Pairing of 10 active spin-½ fermions in an evenly spaced ladder of 10-fold levels: quasi-spin bounds

The model keeps four levels at ε = 0, 1, 2, 3 (in model units), with room for Ω = 5, 5, 5, 5 time-reversed pairs. All 10 spin-½ fermions are paired (seniority 0). With p_j pairs in level j, and S₊ = Σ S_j₊ creating a pair in any state,
H = 2 p₂ + 4 p₃ + 6 p₄ − G S₊S₋, G = 0.8.
Bound the lowest energy E in this sector.

Bounds are rounded outwards (lower ones down, upper ones up), and the terms that go into them to the safe side. Gaps come from the printed numbers, unless stated otherwise.

The levels are quasi-spins 5/2, 5/2, 5/2, 5/2, with S_j₊S_j₋ = p_j(Ω_j − p_j + 1). The Fermi sea p = (5, 0, 0, 0) gives E ≤ 0 − 0.8·(5·1) = −4. The total quasi-spin is ≤ 10, so its Casimir gives S₊S₋ ≤ 5·16 = 80 and E ≥ 0 − 0.8·80 = −64. The state φ that attains 80 fills each level to 1/4, and has energy (1/4)·60 − 64 ≤ −49.0.

Cauchy–Schwarz. With weights w = 0.3, 0.24, 0.23, 0.23 of sum 1, S₊S₋ ≤ Σ S_j₊S_j₋/w_j, so H ≥ Σ f_j(p_j) with convex f_j:
f₁ = −(0.8/0.3) p(6 − p), increments −13.3, −8.0, −2.7, 2.7, 8.0
f₂ = 2 p − (0.8/0.24) p(6 − p), increments −14.7, −8.0, −1.3, 5.3, 12.0
f₃ = 4 p − (0.8/0.23) p(6 − p), increments −13.4, −6.4, 0.5, 7.5, 14.4
f₄ = 6 p − (0.8/0.23) p(6 − p), increments −11.4, −4.4, 2.5, 9.5, 16.4
The 5 smallest increments end at −8.0 (next: −8.0) and give p = (2, 1, 1, 1), so E ≥ −21.34 − 14.67 − 13.4 − 11.4 ≥ −60.9.

Schur complement. The state φ draws 5 of 20 places without replacement, so its energy variance is (5·15/19)·[280/20 − (60/20)²] ≤ 19.74. Orthogonal to φ the quasi-spin is ≤ 9, so S₊S₋ ≤ 4·15 and H ≥ 0 − 0.8·60 = −48. The lower root of (−49 − E)(−48 − E) = 19.74 gives E ≥ −52.98.

Two-level pieces. Write H as a sum of three pieces, each with one step of the spectrum and a share of G, so that E is at least the sum of their minima. With q pairs above level k, a piece is tridiagonal in q, for two quasi-spins that Perron–Frobenius makes maximal.
k | piece | quasi-spins | q | lowest ≥
1 | 2 q − 0.28 S₊S₋ | 5/2, 15/2 | 0 to 5 | −15.479
2 | 2 q − 0.296 S₊S₋ | 5, 5 | 0 to 5 | −19.342
3 | 2 q − 0.224 S₊S₋ | 15/2, 5/2 | 0 to 5 | −15.997
Piece 1 has diagonal (−1.4, −4.44, −6.36, −7.16, −6.84, −5.4) and off-diagonal −0.28·(√75, √224, √351, √384, √275). Shifted by 15.479, its pivots are 14.1, 10.6, 7.47, 4.63, 2.14, 0.0083 > 0.
Piece 2 has diagonal (−8.88, −9.248, −8.432, −6.432, −3.248, 1.12) and off-diagonal −0.296·(√300, √504, 24, √504, √300). Shifted by 19.342, its pivots are 10.5, 7.58, 5.09, 2.99, 1.31, 0.36 > 0.
Piece 3 has diagonal (−12.32, −9.872, −6.528, −2.288, 2.848, 8.88) and off-diagonal −0.224·(√275, √384, √351, √224, √75). Shifted by 15.997, its pivots are 3.68, 2.37, 1.35, 0.638, 1.22, 22 > 0.
Summing all three, E ≥ −50.82.

Barta. No off-diagonal element of H is positive, so E is at least the least local energy Hψ/ψ of any ψ > 0. With the amplitude Π x_j^p_j on each placement of the 5 pairs, Hψ/ψ = Σ 2ε_j p_j − G[5 + (Σ p_j/x_j)(Σ (Ω_j − p_j) x_j)]. For x = 1, 0.869, 0.769, 0.689, the five lowest of the 56 fillings p and the highest are
(0, 0, 0, 5): 30 − 0.8·(5 + 7.2569·13.19) ≥ −50.575
(0, 5, 0, 0): 10 − 0.8·(5 + 5.75374·12.29) ≥ −50.571
(5, 0, 0, 0): 0 − 0.8·(5 + 5·11.635) ≥ −50.540
(0, 0, 5, 0): 20 − 0.8·(5 + 6.501951·12.79) ≥ −50.528
(0, 0, 1, 4): 28 − 0.8·(5 + 7.10591·13.11) ≥ −50.527
(3, 0, 0, 2): 12 − 0.8·(5 + 5.9028·12.257) ≥ −49.881
So E ≥ −50.575.

The projected BCS state (S₁₊ + 0.87 S₂₊ + 0.77 S₃₊ + 0.69 S₄₊)⁵|0⟩/5! has a squared norm of about 2619, the t⁵ coefficient of (1 + t)⁵ (1 + 0.7569 t)⁵ (1 + 0.5929 t)⁵ (1 + 0.4761 t)⁵. It has ⟨p⟩ ≈ 1.65, 1.34, 1.10, 0.917 and, from unrounded values, Σ 2ε_j⟨p_j⟩ ≤ 12.5775 and ⟨S₊S₋⟩ ≥ 78.5055, so E ≤ 12.5775 − 0.8·78.5055 ≤ −50.226. Barta's least and greatest local energies Hψ/ψ for a converged ψ > 0 (56 components, 10 ms) give −50.228 ≤ E ≤ −50.227, with ⟨p⟩ ≈ 1.64, 1.35, 1.10, 0.909. That upper bound is a gain of 46.227 on the sea, of which this projected state misses 0.0022%.

The column G = 0.8 gives the gap from each lower bound above to −50.227, as a share of that gain. The other two use their own gains, and retuned, unrounded bounds.
method | G = 0.2 | G = 0.8 | G = 3.2 | time
Casimir | 225% | 30% | 6.5% | <1 ms
Cauchy–Schwarz | 36% | 23% | 17% | 30 ms
Schur | 172% | 6.0% | 0.040% | <1 ms
two-level pieces | 31% | 1.3% | 0.067% | 20 ms
Barta | 22% | 0.75% | 0.036% | 30 ms